Three to six bosons with gravity and a Gaussian force in two dimensions: energy bounds

N bosons move in the two-dimensional continuum at zero total momentum, with H = Σpᵢ²/2m + Σv(rᵢⱼ) and
v(r) = −1/r + 5 exp(−r²).
Units are ħ = m = 1. Bound the ground-state energy E for N = 3 to 6, and decide which clusters are stable.

Bounds and ranges are rounded outwards (lower ends down, upper ends up), with pair levels rounded down, and ⟨h⟩ and its terms up. Percentages come from the printed numbers, and those after ≤ are rounded up.

Pair bounds. E is at least the number of pairs times the lowest level of h = −a∇² + v. Dropping each pair's overall motion gives a = 1/(N − 1); the Hall–Post identity Σ(pᵢ − pⱼ)² = NΣpᵢ² − (Σpᵢ)² drops nothing and gives a = 2/N. From above, exp(−Σrᵢⱼ²/2Ns) gives each pair ⟨h⟩ = a/2s − √(π/2)/√s + 5/(1 + 2s). Percentages are gaps to the best upper bound, relative to its size.

N = 3. With a = 0.5, E ≥ 3 × (−0.1976) = −0.5928 (15%); with a ≈ 0.6667, E ≥ 3 × (−0.1818) = −0.5454 (5.9%, 0.04 s). At s = 18.6, E ≤ 3 × (0.01793 − 0.15971) = −0.42534; a function of Σrᵢⱼ² reaches −0.44469.

N = 4. With a ≈ 0.3333, E ≥ 6 × (−0.221) = −1.326 (25%); with a = 0.5, E ≥ 6 × (−0.198) = −1.188 (12%, 0.03 s). At s = 17.4, E ≤ 6 × (0.01437 − 0.16079) = −0.87852; a function of Σrᵢⱼ² reaches −0.90005.

N = 5. With a = 0.25, E ≥ 10 × (−0.237) = −2.370 (31%); with a = 0.4, E ≥ 10 × (−0.210) = −2.100 (16%, 0.02 s). At s = 16.6, E ≤ 10 × (0.01205 − 0.16141) = −1.49360; a function of Σrᵢⱼ² reaches −1.52056.

N = 6. With a = 0.2, E ≥ 15 × (−0.319) = −4.785 (75%); with a ≈ 0.3333, E ≥ 15 × (−0.221) = −3.315 (21%, 0.05 s). At s = 16.2, E ≤ 15 × (0.01029 − 0.16168) = −2.27085; a function of Σrᵢⱼ² reaches −2.30486.

Upper bounds from sums of K Gaussians exp(−Σcᵢⱼrᵢⱼ²), symmetrized as needed:
system | K | E ≤ | gap to the best lower bound | time
N = 3 | 1 | −0.4253 | 23% | 0.02 s
N = 3 | 4 | −0.5121 | 6.5% | 0.2 s
N = 3 | 12 | −0.5147 | 6.0% | 0.6 s
N = 3 | 32 | −0.5148 | 5.9% | 2.7 s
N = 4 | 1 | −0.878 | 29% | 0.03 s
N = 4 | 4 | −1.054 | 13% | 0.4 s
N = 4 | 10 | −1.064 | 12% | 1.8 s
N = 4 | 24 | −1.065 | 12% | 11 s
N = 5 | 1 | −1.493 | 34% | 0.03 s
N = 5 | 2 | −1.731 | 20% | 0.9 s
N = 5 | 6 | −1.802 | 16% | 7.2 s
N = 5 | 14 | −1.808 | 16% | 38 s
N = 6 | 1 | −2.270 | 38% | 0.2 s
N = 6 | 2 | −2.604 | 26% | 11 s
N = 6 | 4 | −2.694 | 23% | 48 s
N = 6 | 7 | −2.729 | 21% | 133 s
Temple's inequality is not used, as it needs ⟨H²⟩, which for this potential and these states diverges.

Uncertified moments, in h's lowest level / in the last trial state:
N | ⟨T⟩ | rms r | R: probability of r < R
3 | 0.1629 / 0.1405 | 4.701 / 5.003 | 2.2: 0.107 / 0.107; 4: 0.501 / 0.449; 7.8: 0.948 / 0.925
4 | 0.3329 / 0.2539 | 4.283 / 4.833 | 2.1: 0.100 / 0.102; 3.7: 0.498 / 0.407; 7: 0.949 / 0.893
5 | 0.5603 / 0.3850 | 4.007 / 4.756 | 2.1: 0.108 / 0.108; 3.5: 0.496 / 0.376; 6.4: 0.948 / 0.850
6 | 0.8436 / 0.4982 | 3.807 / 4.760 | 2: 0.094 / 0.099; 3.4: 0.509 / 0.358; 6: 0.948 / 0.805
Dividing ⟨h⟩'s excess by h's even-parity gap bounds the chance that a pair is outside that level: (−0.17160 + 0.1818)/0.1185 ≤ 8.7% for N = 3, (−0.1775 + 0.198)/0.119 ≤ 18% for N = 4, (−0.1808 + 0.210)/0.114 ≤ 26% for N = 5 and (−0.1819 + 0.221)/0.109 ≤ 36% for N = 6.

Results. Two particles have energy in [−0.16016, −0.16015]. For N = 3, −0.5454 ≤ E ≤ −0.5148: it is 0.354 to 0.386 below its lowest break-up threshold. For N = 4, −1.188 ≤ E ≤ −1.065: it is 0.51 to 0.68 below its lowest break-up threshold. For N = 5, −2.100 ≤ E ≤ −1.808: it is 0.62 to 1.04 below its lowest break-up threshold. For N = 6, −3.315 ≤ E ≤ −2.729: it is 0.62 to 1.51 below its lowest break-up threshold.